CH⁶⁺ at a bond length of 5, lowest δ state: finding a lower bound with a short, complete proof

An electron moves around two fixed nuclei on the z axis: A, of charge 6, at z = −2.5, and B, of charge 1, at z = 2.5. Its distances are a from A and b from B. E is the lowest level with angular momentum 2 about the z axis. In atomic units, without the constant Coulomb energy between A and B,
  H = −∇²/2 + V, with V = −6/a − 1/b.
A large variational calculation gives E ≈ −2.19299 (computed), and the continuum for this symmetry starts at 0. The task is to prove a lower bound without a basis set, and to find an upper bound.

Use the prolate spheroidal coordinates λ = (a + b)/5 and μ = (a − b)/5, and let p = λ² − μ², so that λ ≥ 1, −1 ≤ μ ≤ 1 and V = 2μ/p − 14λ/(5p). The lowest state is unique and has no nodes beyond those that its symmetry forces, so it is χ times a function of λ and μ, where χ = (x + iy)². As ∇²χ = 0, ∇²(χf) = χΔf, where Δf = ∇²f + 2∇χ·∇f/χ. Then
  |∇λ|² = 4(λ² − 1)/(25p), |∇μ|² = 4(1 − μ²)/(25p), ∇λ·∇μ = 0, Δλ = 24λ/(25p), Δμ = −24μ/(25p).

The local energy of φ = χ exp(−S) is
  W = Hφ/φ = V + ΔS/2 − |∇S|²/2.
For any state ψ of this form, integration by parts gives ⟨ψ|H − W|ψ⟩ = ∫|∇ψ − ψ∇φ/φ|²/2 ≥ 0, so E ≥ inf W (Barta's inequality). Here S must be finite inside the region. It may have cusps, but no kink across a surface, which would add a delta function to W. To be checked by hand, the proof must be short, so allow at most 25 terms in the numerator of W minus a constant, as one fraction in λ and μ. Limits are for ε → 0⁺. Proved bounds are rounded outwards, the window comes from the printed bounds, and its percentage is rounded up.

A beam search adds simple terms to S one at a time, within that limit, with constants sized from the variational calculation. At each step it keeps up to three forms of S, judged by their gap to the computed E and the length of the numerator, and in all it tries about 50. The steps below retrace the start of the winning form, and show in hindsight that all but the last fall short of the final bound. Each new term is compared with others that are picked afterwards, from those that do clearly worse, or from the best few of those that are too long for the search.

Start with S = αλ + βμ, for which
  W = −2α²(λ² − 1)/(25p) − 2β²(1 − μ²)/(25p) + 2(6α − 35)λ/(25p) + 2(25 − 6β)μ/(25p).
A search over simple configurations finds a few that bound inf W from above.
  At λ = 1, μ = ε − 1 (at A), εW tends to C₁ = 6α/25 + 6β/25 − 12/5, which must not be negative.
  At λ = 1.5, μ = 1 (on the axis, 1.3 from B), W is W₁ = −2α²/25 + 72α/125 − 48β/125 − 44/25.
So inf W ≤ W₁ + 8C₁/5 = −2α²/25 + 24α/25 − 28/5 = −68/25 − 2(α − 6)²/25. Whatever the coefficients, that is at most −2.72.

Some candidates for a term γf, with all the coefficients optimized (computed):
  f | terms in the numerator | best γ | inf W
  μ⁴ | 10 | −0.25 | −2.24
  λμ² | 11 | −0.53 | −2.32
  ln(1 + λ²) | 13 | no gain (meaning under about 1% of what is left to gain)
  μ² | 7 | −0.42 | −2.22
  μ⁶ | 11 | −0.22 | −2.26
The winning form has f = μ², for which Δf = 8(1 − 7μ²)/(25p), so that S = αλ + βμ + γμ² and
  W = 4γ(1 − μ²)/(25p) − 2α²(λ² − 1)/(25p) + 2(6α − 35)λ/(25p) + 2(25 − 6β)μ/(25p) − 24γμ²/(25p) − 2(1 − μ²)(β + 2γμ)²/(25p).
A search over simple configurations finds a few that bound inf W from above.
  At λ = 1, μ = 1 − ε (at B), εW tends to C₁ = 6α/25 − 6β/25 − 12γ/25 − 2/5, which must not be negative.
  At λ = 1.5, μ = −0.75 (1.9 from A), W is W₁ = −8α²/135 − 14β²/675 + 14βγ/225 − 7γ²/150 + 32α/75 + 16β/75 − 188γ/675 − 152/45.
  At λ = 1, μ = −0.75 (between A and B, 0.63 from A), W is W₂ = −2β²/25 + 6βγ/25 − 9γ²/50 + 192α/175 + 144β/175 − 188γ/175 − 344/35.
So inf W ≤ 7W₁/8 + W₂/8 + 38C₁/567 = −7α²/135 − 19β²/675 + 19βγ/225 − 19γ²/300 + 2488α/4725 + 1292β/4725 − 646γ/1575 − 11938/2835, which is concave. Whatever the coefficients, that is at most −2.21.

Some candidates for a term δf, with all the coefficients optimized (computed):
  f | terms in the numerator | best δ | inf W
  ln(5 + λ²) | 19 | 0.46 | −2.2134
  μ⁴ | 10 | 0.11 | −2.2069
  λμ² | 13 | no gain
Another candidate within the limit, ln(1.5 + μ), does better at this step. But the winning form has f = μ⁴, for which Δf = 48(μ² − 3μ⁴)/(25p), so that S = αλ + βμ + γμ² + δμ⁴.
The winning form has one more term, μ⁶, which raises inf W to about −2.2006 (computed). But no short proof is found beyond this step, so stop here.
This step's optimum has α ≈ 5.09, β ≈ 4.17, γ ≈ −0.602 and δ ≈ 0.108. To leave room to round the coefficients, aim for E ≥ −2.208. The best bound proved along the way is E ≥ −2.203, with S = 61λ/12 + 25μ/6 − 19μ²/24 + 3μ⁴/8 − μ⁶/8, but its proof is not short enough to check by hand.

Round the coefficients to fractions one at a time, optimizing the rest again. Repeat with larger denominators, and keep the shortest proof found. With S = 5.1λ + 4.16μ − 0.59μ² + 0.1μ⁴,
  p(V + 2.208) = 2.208λ² − 2.8λ + 2μ − 2.208μ²
  pΔS/2 = 2.448λ − 0.0944 − 1.9968μ + 0.7568μ² − 0.288μ⁴
  p|∇S|²/2 = 2.0808(λ² − 1) + 0.08(1 − μ²)(4.16 − 1.18μ + 0.4μ³)²
The variables separate, as p(W + 2.208) = F + G with
  F = 2.0808 − 0.352λ + 0.1272λ²
  G = −0.0944 + 0.0032μ − 1.4512μ² − 0.288μ⁴ − 0.08(1 − μ²)(4.16 − 1.18μ + 0.4μ³)²
Numerically, F is lowest near λ = 1.38, at 1.83728, and G near μ = −1.00, at −1.83680. As p > 0, it is enough to prove F ≥ 1.837 and G ≥ −1.837.
Clearing the denominators of F,
  N = 5000(F − 1.837) = 1219 − 1760λ + 636λ²
Put λ = 1 + w, with w ≥ 0. Then
  N = 95 − 488w + 636w²
    Its terms come closest to cancelling near w = 0.39, so try simple squares, including some that are small there, and choose among them by linear programming:
    = 20(2 − 5w)² + 15(1 − 3w)² + 2w + w²
Clearing the denominators of G,
  M = 125000(1.837 + G) = 44769 + 98576μ − 22268μ² − 131456μ³ − 12636μ⁴ + 33280μ⁵ − 11040μ⁶ + 1600μ⁸
Put μ = 2v − 1, with 0 ≤ v ≤ 1. Then
  M = 25 + 38256v − 629264v² + 3064704v³ − 3722176v⁴ + 317440v⁵ + 2160640v⁶ − 1638400v⁷ + 409600v⁸
    = 5v(1 − 8v + 7v²)²(2000 + 5051v + 3342v³)/2 + 8090v(2 − 17v + 15v²)² + v(1 − v)(187 + 3123v³)(2 − 15v)² + 25 + 148v + 393v²/2 + 39v³ + 7v⁴ + 22v⁵ + 295v⁶/2 + 35v⁷ + 205v⁸
In the final forms, every term is a product of squares and of factors that are nonnegative in the allowed ranges, so W ≥ −2.208 everywhere, and E ≥ −2.208.

For an upper bound, try ψ = χP exp(−S), with S = αλ and P a polynomial. With the parameters optimized (computed), a constant polynomial gives −1.3656. Add up to three more terms, one at a time, for as long as each closes at least 5% of the gap to the computed E and leaves the working short.
For the first of them, 10 candidates are tried. The best, and a few of those that do clearly worse, would give:
  μ⁴: −1.3919
  μ³: −1.6451
  λ²μ²: −1.3914
  λμ: −1.7078
  μ: −1.7176
Keep μ.
The other nine are tried for the next term, and are listed in the same way:
  λ³: −1.7176
  λμ: −1.7176
  λ²μ²: −1.9350
  μ²: −1.9687
  λ²: −1.7176
Keep μ².
The other eight are tried for the next term, and are listed in the same way:
  μ³: −2.1109
  λ: −1.9687
  λμ²: −1.9687
Keep μ³.

Take S = 5λ and P = 1 − 5μ + 35μ² − 41μ³. By the variational principle E ≤ ⟨WP² + |∇P|²/2⟩/⟨P²⟩, where ⟨X⟩ is the mean of X with weight |χ|² exp(−2S). Here
  W = V + ΔS/2 − |∇S|²/2 = 2(5 − λ + 5μ − 5λ²)/(5p)
  P² = 1 − 10μ + 95μ² − 432μ³ + 1635μ⁴ − 2870μ⁵ + 1681μ⁶
  |∇P|²/2 = 2(25 − 700μ + 6105μ² − 16520μ³ + 8999μ⁴ + 17220μ⁵ − 15129μ⁶)/(25p)
The volume element times |χ|² is proportional to (1 − μ²)²(λ² − 1)²(λ² − μ²), with μ from −1 to 1 and λ from 1 to ∞. Every integrand is then a polynomial times exp(−kλ), and the integrals Aₙ of λⁿ exp(−kλ) obey Aₙ = A₀ + nAₙ₋₁/k.
With the exact means, ⟨P²⟩ ≈ 103.867 and ⟨WP² + |∇P|²/2⟩ ≈ −218.883, which proves E ≤ −2.1073.

Together, −2.208 ≤ E ≤ −2.1073, a window of 0.1007. The continuum for this symmetry starts at 0, so the state is bound, and the window is at most 4.8% of its binding energy.